Choosing moments to bound the energy of a sawtooth ring of 4 triangles in the Hubbard model

The eight sites have one orbital each, and the 12 bonds are 1–2–3–4, 1–4, 1–5, 1–6, 2–5, 2–7, 3–7, 3–8, 4–6 and 4–8. The Hamiltonian is H = −t Σ hᵢⱼ + U Σ nᵢ↑nᵢ↓, where hᵢⱼ = Σσ (c†ᵢσ cⱼσ + h.c.) hops along a bond. Here t = 1 and U = 8, so energies are in units of t.

E₀ is the lowest energy of this finite lattice model with six electrons. Which of 11 families of constraints raise a lower bound on it most cheaply?

Bounds are rounded outwards (lower ones down, upper ones up), and in the table of candidates, shares between 1.5% and 2% are rounded down. Unless stated otherwise, gaps and percentages come from the printed numbers.

The one-electron levels are −3.236, −1.414 (twice), 0, 1.236, 1.414 (twice) and 2, so six free electrons close a shell below a gap of 1.414, at a total of −12.13. With the interaction, the best determinant found, which breaks spin symmetry with |n↑ − n↓| up to 0.79, gives E₀ ≤ −5.575, and a Lanczos vector of spin 0 over 3136 determinants gives E₀ ≤ −7.477. Their difference, 1.902, serves as the correlation energy.

A ground state makes the matrix ⟨A†B⟩ positive semidefinite for A, B in any list of operators, and has ⟨A†(Σnᵢ − 6)⟩ = 0, so the least ⟨H⟩ under these conditions is a lower bound. The first list has 1, cᵢσ, nᵢ, nᵢ↑nᵢ↓, cᵢ↑cᵢ↓, the spins Sᵢ and their adjoints. Averaging over spin rotations and the eight permutations of the sites that preserve H leaves 42 unknown moments, and the bound is −12.129, which up to rounding is no better than dropping the interaction. No state has the optimal moments found. They make site 1 empty, single and double with probabilities p₀ = 0.138, p₁ = 0.862 and p₂ = 0.000, for which Cauchy–Schwarz limits √(⟨h₁₂⟩² + ⟨h₁₄⟩² + ⟨h₁₅⟩² + ⟨h₁₆⟩²) to √(8p₁)(√p₀ + √p₂) = 0.98, yet they have √(0.724² + 0.724² + 1.154² + 1.154²) = 1.93.

At site 1 the equations of motion are
  [c₁↑, H] = −c₂↑ − c₄↑ − c₅↑ − c₆↑ + 8n₁↓c₁↑,
  [n₁↓c₁↑, H] = 8n₁↓c₁↑ − (n₁↓c₂↑ − S⁻₁c₂↓ + c†₂↓c₁↑c₁↓) − (n₁↓c₄↑ − S⁻₁c₄↓ + c†₄↓c₁↑c₁↓) − (n₁↓c₅↑ − S⁻₁c₅↓ + c†₅↓c₁↑c₁↓) − (n₁↓c₆↑ − S⁻₁c₆↓ + c†₆↓c₁↑c₁↓).
They suggest some of these 11 candidates, each taken together with adjoints, spin-rotated images and i ↔ j:
- Hubbard operators: nᵢ↓cᵢ↑ on the 8 sites
- hops: Σσ c†ᵢσ cⱼσ on the 12 bonds
- singlet pairs: cᵢ↑cⱼ↓ − cᵢ↓cⱼ↑ on the 12 bonds
- spin-dressed electrons: Sᶻᵢcⱼ↑ + S⁻ᵢcⱼ↓ on the 12 bonds
- charge-dressed electrons: nᵢcⱼ↑ on the 12 bonds
- electron triples: cᵢ↑cᵢ↓cⱼ↑ on the 12 bonds
- distant spin dressings: Sᶻᵢcₖ↑ + S⁻ᵢcₖ↓ on the 14 pairs i, k two bonds apart
- distant pairs: cᵢσ cₖσ′ on the 14 pairs i, k two bonds apart
- two-site density matrices: ρ ⪰ 0 on the 12 bonds
- three-site density matrices: ρ ⪰ 0 on the 20 connected triples
- stationarity conditions: ⟨[H, A†B]⟩ = 0, true of any eigenstate, for A and B of the form cᵢ↑ or nᵢ↓cᵢ↑

Each round tries every candidate left. The table gives the share of the remaining gap that it closes, and in brackets the moments that it adds. Of those that close at least 2% and a third of the round's largest share, the best per added moment is kept. A row ends when its family is kept. We stop after six rounds. Figures for sets whose bounds aren't printed use unrounded values.

candidate | round 1 | round 2 | round 3 | round 4 | round 5 | round 6
Hubbard operators | 80% (14) | 69% (9)
hops | 34% (47) | 23% (44) | 0% (44) | 3% (40) | 1% (33) | 1% (24)
singlet pairs | 33% (25) | 17% (22) | 0% (22) | 0% (22) | 0% (22) | <0.1% (17)
spin-dressed electrons | 0% (61) | 32% (56) | 54% (71)
charge-dressed electrons | 21% (60) | 23% (55) | 17% (70) | 25% (107) | 25% (141)
electron triples | 0% (55) | <0.1% (51) | 0% (51) | 1% (46) | <0.1% (46) | 1% (41)
distant spin dressings | 0% (78) | 6% (78) | 42% (89) | 38% (136)
distant pairs | 0% (48) | 3% (48) | <0.1% (44) | 1.9% (44) | 0% (38) | 0% (38)
two-site density matrices | 37% (5)
three-site density matrices | 73% (206) | 57% (201) | 31% (194) | 32% (160) | 20% (152) | 13% (124)
stationarity conditions | 0% (12) | 0.3% (11) | 3% (10) | 1% (10) | 0.1% (10) | 1% (10)

round | added | moments | largest block | seconds for the kept set | E₀ ≥ | gap/correlation energy
1 | two-site density matrices | 47 | 6 | 0.06 | −10.412 | 154%
2 | Hubbard operators | 56 | 6 | 0.06 | −8.391 | 48%
3 | spin-dressed electrons | 127 | 12 | 0.08 | −7.901 | 22%
4 | distant spin dressings | 263 | 20 | 0.2 | −7.742 | 14%
5 | charge-dressed electrons | 404 | 26 | 0.7 | −7.675 | 10%
6 | three-site density matrices | 528 | 26 | 1.1 | −7.650 | 9.1%

The spin-dressed electrons work together with the two-site density matrices: they raise the bound by under 0.001 in round 1, but by 0.926 in round 2. Once the Hubbard operators are in, the gain from three-site density matrices falls from 1.659 to 0.282. Leaving one family out of the final set multiplies its gap by 1.00 (two-site density matrices), 3.1 (Hubbard operators), 2.1 (spin-dressed electrons), 1.44 (distant spin dressings), 1.23 (charge-dressed electrons) and 1.14 (three-site density matrices).

Here are some uncertified moments of the optima found, beside the symmetry-averaged trial state's. Some spin correlations are left out.

moment | round 1 | round 2 | round 6 | trial state
⟨n₁⟩ | 0.776 | 0.701 | 0.723 | 0.731
⟨n₅⟩ | 0.724 | 0.799 | 0.777 | 0.769
⟨n₁↑n₁↓⟩ | 0.023 | 0.027 | 0.035 | 0.038
⟨n₅↑n₅↓⟩ | 0.017 | 0.017 | 0.019 | 0.021
⟨h₁₂⟩ | 0.843 | 0.650 | 0.629 | 0.609
⟨h₁₅⟩ | 1.040 | 0.900 | 0.861 | 0.866
⟨S₁·S₂⟩ | – | – | −0.072 | −0.057
⟨S₁·S₅⟩ | – | – | −0.193 | −0.210

The mean occupations per one-electron orbital, each rounded on its own, are:

level | round 1 | round 2 | round 6 | trial state
−3.236 | 1.958 | 1.849 | 1.782 | 1.779
−1.414 | 1.957 | 1.488 | 1.590 | 1.617
0.000 | 0.000 | 0.887 | 0.433 | 0.313
1.236 | 0.042 | 0.241 | 0.230 | 0.260
1.414 | 0.043 | 0.001 | 0.146 | 0.159
2.000 | 0.000 | 0.046 | 0.084 | 0.096

With the multipliers checked in interval arithmetic, the families kept give −7.650 ≤ E₀ ≤ −7.477. For other values of U, here is the bracket with the first list and Hubbard operators, and the share of it that one more family closes.

U | −8 | −2 | 1 | 2 | 4 | 16
E₀ ≤ | −27.630 | −14.828 | −11.073 | −10.197 | −8.900 | −6.387
E₀ ≥ | −28.465 | −15.034 | −11.130 | −10.397 | −9.435 | −7.568
hops | 0% | 0% | 0% | 0% | 0% | 0%
singlet pairs | 0% | 0% | 0% | 0% | 0% | 0%
spin-dressed electrons | 5% | 28% | 55% | 58% | 57% | 52%
charge-dressed electrons | 28% | 27% | 29% | 29% | 25% | 17%
electron triples | 0% | 0% | 0% | 0% | 0% | 0%
distant spin dressings | 2% | 24% | 47% | 50% | 49% | 29%
distant pairs | 0% | 0% | 0% | 0% | 0% | 0%
two-site density matrices | 0% | 0% | 0% | 0% | 1% | 2%
three-site density matrices | 5% | 4% | 22% | 30% | 34% | 34%
stationarity conditions | 0.1% | 0.3% | 1% | 3% | 1% | 4%